Three bosons in a quartic double well, in one dimension

Three bosons (ħ = m = 1) move in the continuum on the whole line, in the potential v(x) = 0.02x⁴ − 0.12x² + 0.1x. They have the Gaussian repulsion w(r) = 0.5 exp(−r²). E is the lowest level, and E′ the second level.

Bounds, including those on orbital energies and Onsager's cost, are rounded outwards (lower ones down, upper ones up). Tabulated gaps come from the printed numbers.

Cutting the line at ±6 with Neumann conditions can only lower E, and v ≥ 21.000 outside. With one, two or three particles out there, their repulsion dropped and the rest bounded as below, the energy is at least 0.091 + 21.000 = 21.091, −0.042 + 2 × 21.000 = 41.958 or 3 × 21.000 = 63.000. So a lower bound for |x| < 6 holds on the whole line, up to 21.091.

Inside the cuts, orbitals 1 to 4 have energies of at least −0.042, 0.306, 0.801, 1.407. Dropping w gives E ≥ −3 × 0.042 = −0.126.

Onsager: w is positive definite, so the three particles with countercharges 0.8, 0.9 and 0.8 at −2, −0.75 and 1 have energy ≥ 0, self-terms included. In place of their repulsion, v gains 0.8w(|x + 2|) + 0.9w(|x + 0.75|) + 0.8w(|x − 1|), at a cost of ½(3 + 0.8² + 0.9² + 0.8²)w(0) + 0.72w(1.25) + 0.72w(1.75) + 0.64w(3) ≤ 1.365. The new levels inside the cuts give E ≥ 3 × 0.411 − 1.365 = −0.132, worse than dropping w.

A preliminary trial state gives E ≤ 0.37. Bazley's inequality w ≥ P[P(w + c)⁻¹P]⁻¹P − c holds for any projection P and shift c > 0. If P keeps the orbital products with energy under the cutoff 0.37 + 3c, all others stay at or above 0.37, and a finite matrix gives the bound. Projected singly, the pairs in the orbitals (1,1,1), even or odd under exchange, would trade means for harmonic means:
pair | number | ⟨w⟩ | 1/⟨1/(w + 0.05)⟩ − 0.05
(1,1) even | 3 | 0.208 | 0.074
First order is about −0.126 + 3 × 0.208 ≈ 0.498. The cutoff 0.52 keeps two states and gives 0.109. The best trial state's main configurations in the first eight orbitals have these uncertified weights.
orbitals | energy | in that matrix's lowest state | in the best trial state
(1,1,1) | −3 × 0.042 = −0.126 | 0.9156 | 0.7934
(1,1,2) | −2 × 0.042 + 0.306 = 0.222 | 0.0844 | 0.1406
(1,1,3) | −2 × 0.042 + 0.801 = 0.717 | left out | 0.0294
(1,2,2) | −0.042 + 2 × 0.306 = 0.570 | left out | 0.0259
(1,3,3) | −0.042 + 2 × 0.801 = 1.560 | left out | 0.0027
(1,2,3) | −0.042 + 0.306 + 0.801 = 1.065 | left out | 0.0023
(1,1,4) | −2 × 0.042 + 1.407 = 1.323 | left out | 0.0021
all others | – | under 0.0005 | 0.0036

Rayleigh–Ritz with walls at ±6 gives upper bounds, and gaps are relative to w's effect, 0.494.
c | cutoff | Neumann states | lower | upper | gap | time
0.05 | 0.52 | 2 | 0.10 | 0.44 | 69% | 40 ms
0.3 | 1.27 | 6 | 0.303 | 0.383 | 16% | 50 ms
0.7 | 2.47 | 16 | 0.354 | 0.374 | 4.0% | 60 ms
1.5 | 4.87 | 46 | 0.3669 | 0.3690 | 0.43% | 40 ms
3 | 9.37 | 147 | 0.368339 | 0.368404 | 0.013% | 60 ms
5 | 15.37 | 379 | 0.3683806 | 0.3683858 | 0.0011% | 0.14 s
At the fixed cutoff 9.37, c = 0.15 gives 0.367606, c = 1.5 gives 0.368283, c = 3 gives 0.368339 and c = 3.3 gives only the omitted states' 9.37 − 3 × 3.3 = −0.53. Altogether 0.3683806 ≤ E ≤ 0.3683858. Even without w, the enclosures of the orbital energies would leave a gap of 4.0×10⁻⁶.

The same method encloses the other states.
state | bound without w (inside the cuts) | main orbitals and weight | lower | upper | minus E
second level | 0.222 | (1,1,2), 73% | 0.7449520 | 0.7449590 | [0.3765662, 0.3765784]
third level | 0.570 | (1,2,2), 77% | 1.0284945 | 1.0285028 | [0.6601087, 0.6601222]

Other repulsions give:
w | E | E′ − E
0.05 exp(−r²) | [−0.06244, −0.06243] | [0.34268, 0.34270]
0.125 exp(−r²) | [0.02371, 0.02372] | [0.33927, 0.33929]
0.25 exp(−r²) | [0.15337, 0.15339] | [0.34330, 0.34334]
0.75 exp(−r²) | [0.54182, 0.54183] | [0.41734, 0.41737]